Magnetization curves of an Ising model on the fcc lattice of corners and face centres, with J₁, J₁′ and J₂′

The infinite fcc lattice of corners and face centres consists of the integer points (x, y, z) with no odd coordinate (type A) or two (type B), with metric R² = x² + y² + z². Each site has a spin σ = ±1, and H = Σ J σᵢσⱼ, counting each pair once, with couplings labelled by symmetry class.

class | R² | example | pairs per site
1 | 2 | (0,0,0) to (1,1,0), A–B | 3
1′ | 2 | (1,1,0) to (1,0,1), B–B | 3
2′ | 4 | (0,0,0) to (2,0,0), A–A | 3/4

Bound the least energy per site E₀ at each magnetization M from 0 to 1, for (J₁, J₁′, J₂′) = (3, −1, 1), (20, 21, 12) and (12, 7, 6).

With spatial averages M = ⟨σ⟩ and C = ⟨σᵢσⱼ⟩, the energy per site is E = 3J₁C₁ + 3J₁′C₁′ + (3/4)J₂′C₂′. An inequality that holds in every state of a small cluster can be averaged over all the cluster's symmetry images. That makes it a linear constraint on these moments in any configuration, periodic or not. Below, a, b, c, … are the values on a cluster's sites, in order, and brackets give the classes of their pairs. Coexisting domains of two structures attain the chord between their points (M, E). Kanamori's method proves a chord to be E₀ by writing E minus the chord as a sum of nonnegative terms. Overall M = (M_A + 3M_B)/4.

For (3, −1, 1), E = 9C₁ − 3C₁′ + (3/4)C₂′. A search of periodic cells suggests these structures, with moments (M_A, M_B, C₁, C₁′, C₂′):
I: σ = +1 on type A and σ = −1 on type B; (1, −1, −1, 1, 1); M = −1/2, E = −45/4
II: σ = −1 on type A and σ = +1 on type B; (−1, 1, −1, 1, 1); M = 1/2, E = −45/4
III: σ = −1 only at (0,0,0), with periods (2,2,0), (2,0,2), (0,2,2) (8-site cell); (0, 1, 0, 1, −1); M = 3/4, E = −15/4
IV: σ = +1 everywhere; (1, 1, 1, 1, 1); M = 1, E = 27/4

On the right triangle a (0,0,0), b (2,0,0), c (1,1,0) [types AAB; ac, bc in class 1; ab in 2′], ⟨(a+b+c)²⟩ = 3 + 4C₁ + 2C₂′ ≥ 1, as the sum is odd, so L₁ = 1 + 2C₁ + C₂′ ≥ 0.
Chord I–II is exact, as E + 45/4 = (3/4)L₁ + (15/2)(1 + C₁) + 3(1 − C₁′) ≥ 0.
On (0,0,0), (1,1,0) [types AB; in class 1], L₂ = ⟨(1−a)(1−b)⟩ = 1 − M_A − M_B + C₁ ≥ 0.
Chord II–III is exact, as E − (30M − 105/4) = (3/4)L₁ + (15/2)L₂ + 15(1 − M_B) + 3(1 − C₁′) ≥ 0.
On (0,0,0), (2,0,0) [types AA; in class 2′], L₃ = ⟨(1−a)(1−b)⟩ = 1 − 2M_A + C₂′ ≥ 0.
Chord III–IV is exact, as E − (42M − 141/4) = 9L₂ + (3/4)L₃ + (45/2)(1 − M_B) + 3(1 − C₁′) ≥ 0.

So in a field, with energy E − hM, M = 1/2 for 0 < h < 30, M = 3/4 for 30 < h < 42 and M = 1 for h > 42. A linear program at fixed M also bounds E₀, starting from the range that the one-site moments leave each term alone (Fréchet's inequalities). At the M of II and III these already give E₀ ≥ −45/4 and −15/4, which they attain. The L add nothing there.

For (20, 21, 12), E = 60C₁ + 63C₁′ + 9C₂′. The candidates are:
V: σ = −1 only at (0,0,0), (0,1,1), (1,1,2), (0,1,3), with periods (2,0,0), (0,2,0), (0,0,4) (8-site cell); (0, 0, −1/3, −1/3, 1/3); M = 0, E = −38
VI: σ = −1 only at (0,0,0), (0,1,1), (0,1,3), with periods (2,2,0), (2,0,2), (0,2,2) (8-site cell); (0, 1/3, 0, −1/3, −1); M = 1/4, E = −30
VII: σ = −1 only where 2x + z ≡ 0 mod 4 (8-site cell); (0, 2/3, −1/3, 1/3, 1/3); M = 1/2, E = 4
III: M = 3/4, E = 54
IV: M = 1, E = 132

On the equilateral triangle a (1,1,0), b (1,0,1), c (0,1,1) [types BBB; all pairs in class 1′], (a+b+c)² ≥ 1 gives L₄ = 1 + 3C₁′ ≥ 0.
On the regular tetrahedron a (0,0,0), b (1,1,0), c (1,0,1), d (0,1,1) [types ABBB; ab, ac, ad in 1; bc, bd, cd in 1′], ⟨(a+b+c+d−1)²⟩ = 5 − 2M_A − 6M_B + 6C₁ + 6C₁′ ≥ 1, so L₅ = 2 − M_A − 3M_B + 3C₁ + 3C₁′ ≥ 0.
On a (0,0,0), b (2,0,0), c (1,1,0), d (1,0,1), e (0,1,1) [types AABBB; ac, ad, ae, bc, bd in 1; cd, ce, de in 1′; ab in 2′; be in a further class 3, with R² = 6], ⟨(a+b+c+d+e)²⟩ = 5 + 10C₁ + 6C₁′ + 2C₂′ + 2C₃ ≥ 1, so 2 + 5C₁ + 3C₁′ + C₂′ + C₃ ≥ 0. On a (0,0,0), b (1,1,0), c (2,1,1), d (1,2,1), e (0,0,2) [types ABBBA; ab in 1; bc, bd, cd in 1′; ae in 2′; ac, ad, be, ce, de in 3], ⟨(b+c+d−a−e)²⟩ = 5 − 2C₁ + 6C₁′ + 2C₂′ − 10C₃ ≥ 1, so 2 − C₁ + 3C₁′ + C₂′ − 5C₃ ≥ 0. Adding these two with weights 5 and 1 cancels C₃ and leaves 12 + 24C₁ + 18C₁′ + 6C₂′ ≥ 0, or L₆ = 2 + 4C₁ + 3C₁′ + C₂′ ≥ 0.
Chord V–VI is exact, as E − (32M − 38) = 4L₄ + 8L₅ + 9L₆ ≥ 0.
On (1,1,0), (1,0,1) [types BB; in class 1′], L₇ = ⟨(1−a)(1−b)⟩ = 1 − 2M_B + C₁′ ≥ 0.
On the tetrahedron a (0,0,0), b (2,0,0), c (1,1,0), d (1,0,1) [types AABB; ac, ad, bc, bd in 1; cd in 1′; ab in 2′], ⟨(a+b+c+d−1)²⟩ = 5 − 4M_A − 4M_B + 8C₁ + 2C₁′ + 2C₂′ ≥ 1, so L₈ = 2 − 2M_A − 2M_B + 4C₁ + C₁′ + C₂′ ≥ 0.
On the tetrahedron a (0,0,0), b (2,1,1), c (1,2,1), d (1,1,2) [types ABBB; bc, bd, cd in 1′; ab, ac, ad in 3], ⟨(b+c+d−a−1)²⟩ = 5 + 2M_A − 6M_B + 6C₁′ − 6C₃ ≥ 1, so 2 + M_A − 3M_B + 3C₁′ − 3C₃ ≥ 0. On a (0,0,0), b (2,0,0), c (1,1,0), d (1,0,1), e (0,1,1) [types AABBB; ac, ad, ae, bc, bd in 1; cd, ce, de in 1′; ab in 2′; be in 3], ⟨(a+b+c+d+e−2)²⟩ = 9 − 8M_A − 12M_B + 10C₁ + 6C₁′ + 2C₂′ + 2C₃ ≥ 1, so 4 − 4M_A − 6M_B + 5C₁ + 3C₁′ + C₂′ + C₃ ≥ 0. Adding these two with weights 1 and 3 cancels C₃ and leaves L₉ = 14 − 11M_A − 21M_B + 15C₁ + 12C₁′ + 3C₂′ ≥ 0.
Chord VI–VII is exact, as E − (136M − 64) = 6L₅ + 18L₇ + 3L₈ + 2L₉ ≥ 0.
On a (0,0,0), b (2,0,0), c (1,1,0), d (1,0,1), e (0,1,1), f (2,1,1), g (1,2,1), k (1,1,2) [types AABBBBBB], add these lines, whose means follow the arrows:
  −7(a + b) → −14M_A
  g + k − 6(e + f) − 7(c + d) → −24M_B
  3(ac + ad + bc + bd) + 2(ae + bf) → 16C₁
  3cd + 2(ce + cf + de + df) + gk − (cg + dk) → 10C₁′
  3ab → 3C₂′
  2ef − (ck + dg) → 0, in a further class 2″, with R² = 4
  2(af + be) − (ag + ak + bg + bk) → 0, in class 3
Over 2⁸ states the least sum is −17, so L₁₀ = 17 − 14M_A − 24M_B + 16C₁ + 10C₁′ + 3C₂′ ≥ 0.
Chord VII–III is exact, as E − (200M − 96) = 16L₂ + 40L₇ + 3L₈ + 2L₁₀ ≥ 0.
Chord III–IV is exact, as E − (312M − 180) = 60L₂ + 9L₃ + 63L₇ + 48(1 − M_B) ≥ 0.
So M = 0 for 0 < h < 32, M = 1/4 for 32 < h < 136, M = 1/2 for 136 < h < 200, M = 3/4 for 200 < h < 312 and M = 1 for h > 312. At M = 1/4 the linear program's bound, with Fréchet's inequalities always kept, drops from −30 to −38 without L₅. No other single L matters there.

For (12, 7, 6), E = 36C₁ + 21C₁′ + (9/2)C₂′. The candidates are:
VIII: σ = −1 only at (0,0,0), (2,0,0), (2,2,0), (0,1,1), (1,2,1), (3,2,1), (0,3,1), (2,0,2), (1,1,2), (3,1,2), (1,3,2), (3,3,2), (0,1,3), (1,2,3), (3,2,3), (0,3,3), with periods (4,0,0), (0,4,0), (0,0,4) (32-site cell); (0, 0, −1/2, 0, 0); M = 0, E = −18
IX: σ = −1 only at (0,0,0), (0,2,0), (1,0,1), (1,1,2), (0,2,2), (1,3,2), (1,0,3), with periods (2,0,0), (0,4,0), (0,0,4) (16-site cell); (−1/2, 1/3, −1/2, 0, 1/3); M = 1/8, E = −33/2
II: M = 1/2, E = −21/2
III: M = 3/4, E = 33/2
IV: M = 1, E = 123/2

On (0,0,0), (1,1,0), (1,0,1) [types ABB; ab, ac in 1; bc in 1′], (a+b+c)² ≥ 1 gives L₁₁ = 1 + 2C₁ + C₁′ ≥ 0.
On a (0,0,0), b (2,0,0), c (1,1,0), d (0,2,0), e (1,0,1), f (0,1,1), g (2,1,1), k (1,2,1), l (0,0,2), m (1,1,2) [types AABABBBBAB], add:
  −(b + d + l) − 3a → −6M_A
  −2(g + k + m) − 4(c + e + f) → −18M_B
  8(ac + ae + af) + 3(bc + be + cd + df + el + fl) + 2(bg + dk + lm) → 48C₁
  7(ce + cf + ef) + cg + ck + eg + em + fk + fm → 27C₁′
  3(ab + ad + al) → 9C₂′
  2(bf + cl + de) − (bk + bm + dg + dm + gl + kl) → 0, in class 3
Over 2¹⁰ states the least sum is −24, so L₁₂ = 8 − 2M_A − 6M_B + 16C₁ + 9C₁′ + 3C₂′ ≥ 0.
On a (0,0,0), b (2,0,0), c (1,1,0), d (0,2,0), e (2,2,0), f (1,0,1), g (0,1,1), k (2,1,1), l (1,2,1), m (0,0,2), o (2,0,2), p (1,1,2) [types AABAABBBBAAB], add:
  −(d + e + m + o) → −4M_A
  −2(c + f + g + k + l + p) → −12M_B
  2(ac + af + ag + bc + bf + bk + cd + ce + dg + dl + ek + el + fm + fo + gm + ko + mp + op) → 36C₁
  3(cl + fp) + 2(cg + ck + fg + fk + gl + gp + kl + kp) + cf + lp → 24C₁′
  2ab + ad + am + be + bo → 6C₂′
Over 2¹² states the least sum is −18, so L₁₃ = 9 − 2M_A − 6M_B + 18C₁ + 12C₁′ + 3C₂′ ≥ 0.
Chord VIII–IX is exact, as E − (12M − 18) = (21/4)L₁₁ + (3/4)L₁₂ + (3/4)L₁₃ ≥ 0.
Chord IX–II is exact, as E − (16M − 37/2) = L₅ + (9/2)L₁₁ + (3/2)L₁₂ ≥ 0.
Chord II–III is exact, as E − (108M − 129/2) = (9/2)L₁ + 27L₂ + 21L₇ + 12(1 − M_B) ≥ 0.
Chord III–IV is exact, as E − (180M − 237/2) = 36L₂ + (9/2)L₃ + 21L₇ + 57(1 − M_B) ≥ 0.
So M = 0 for 0 < h < 12, M = 1/8 for 12 < h < 16, M = 1/2 for 16 < h < 108, M = 3/4 for 108 < h < 180 and M = 1 for h > 180.

The searches whose results were kept took 1 s.